The spin of five strongly repelling electrons on a seven-site cluster with 16 bonds

The seven sites have one orbital each, and the 16 bonds are 1–2–…–7, 1–3, 1–5, 1–7, 2–5, 2–6, 3–6, 3–7, 4–6, 4–7 and 5–7. The Hamiltonian is H = −t Σ hᵢⱼ + U Σ nᵢ↑nᵢ↓, where hᵢⱼ = Σσ (c†ᵢσ cⱼσ + h.c.) hops along a bond. Here t = 1, so energies are in units of t.

This finite Hubbard model holds five electrons, and E(S) is its lowest energy with total spin S. Which spin does the ground state have at large U, and from which U on can that be proved?

Each U that suffices for the proof is rounded up, as are bounds marked ≤. Ratios come from the printed numbers.

The one-electron levels are −4.613537, −0.713342, 0 (twice), 1.083630, 2 and 2.243249. The fully polarized state fills the lowest five, for an energy of −4.2432 at any U. Let T be the hopping, P project on states with no doubly occupied site, and Q = 1 − P. At U = ∞ only PTP is left.

S | multiplets in P | in Q | lowest of T | lowest of PTP
1/2 | 105 | 385 | −10.6538 | −5.2334
3/2 | 84 | 140 | −9.9404 | −5.3315
5/2 | 21 | 0 | −4.2432 | −4.2432

The quartet wins at U = ∞, and since that state feels no repulsion, its energy E* ≈ −5.3315 is an upper bound at every U. For another spin, let γ be the height of PTP above E*, and κ the depth of T below E*, so that Q(H − E*)Q ≥ U − κ. With B = QTP, the Schur complement shows that this spin lies above E* once U > κ + ‖B(PTP − E*)⁻¹B†‖, and more crudely once U > κ + ‖B‖²/γ. For S = 1/2 the crude value is about 5.3223 + 27.76/0.0981. Keeping all of QHQ gives the exact U at which the spin passes E*. Each value is rounded up and verified (0.1 s in all), and covers every larger U. S = 5/2 has no states in Q, and stays above E*.

S | κ | γ | ‖B‖² | U that suffices: crude | with the resolvent | with all of QHQ
1/2 | 5.3223 | 0.0981 | 27.76 | 289 | 271 | 263

So the ground state is a quartet for every U ≥ 263. The crude test asks for 1.10 times that, and the resolvent for 1.03 times. The quartet's own energy is lower at finite U, and an upper bound found at one U holds for all smaller U. Using it in place of E* extends the proof a step at a time.

from U | E(3/2) ≤ | first other spin to reach it | proved down to U
263 | −5.4069 | 1/2 | 148
148 | −5.4649 | 1/2 | 110
110 | −5.5103 | 1/2 | 91.3
91.3 | −5.5462 | 1/2 | 80.5
80.5 | −5.5744 | 1/2 | 73.6
73.6 | −5.5966 | 1/2 | 69
69 | −5.6139 | 1/2 | 65.7
65.7 | −5.6277 | 1/2 | 63.3

Together these prove S = 3/2 for all U ≥ 63.3, where we stop. Uncertified values of E(S) − E*, for the spins that depend on U, are:

U | S = 1/2 | S = 3/2
10 | −1.842 | −1.630
20 | −1.033 | −0.911
50 | −0.395 | −0.386
100 | −0.155 | −0.196
200 | −0.030 | −0.099
500 | 0.046 | −0.040
1000 | 0.072 | −0.020

Other electron numbers N < 7 go the same way.

N | E* | other S | κ | γ | ‖B‖² | U with the resolvent | with all of QHQ
2 | −7.7141 (S = 0) | 1 | −2.3872 | 2.3872 | 0.00 | 0 | 0
3 | −7.4690 (S = 1/2) | 3/2 | −2.1421 | 2.1421 | 0.00 | 0 | 0
4 | −6.4900 (S = 1) | 0 | 4.1638 | 0.0299 | 26.11 | 777 | 768
4 | the same | 2 | −1.1631 | 1.1631 | 0.00 | 0 | 0
6 | −3.2373 (S = 0) | 1 | 7.4165 | 0.0407 | 27.26 | 621 | 612
6 | the same | 2 | 5.6195 | 0.1481 | 19.28 | 134 | 128
6 | the same | 3 | −0.9941 | 0.9941 | 0.00 | 0 | 0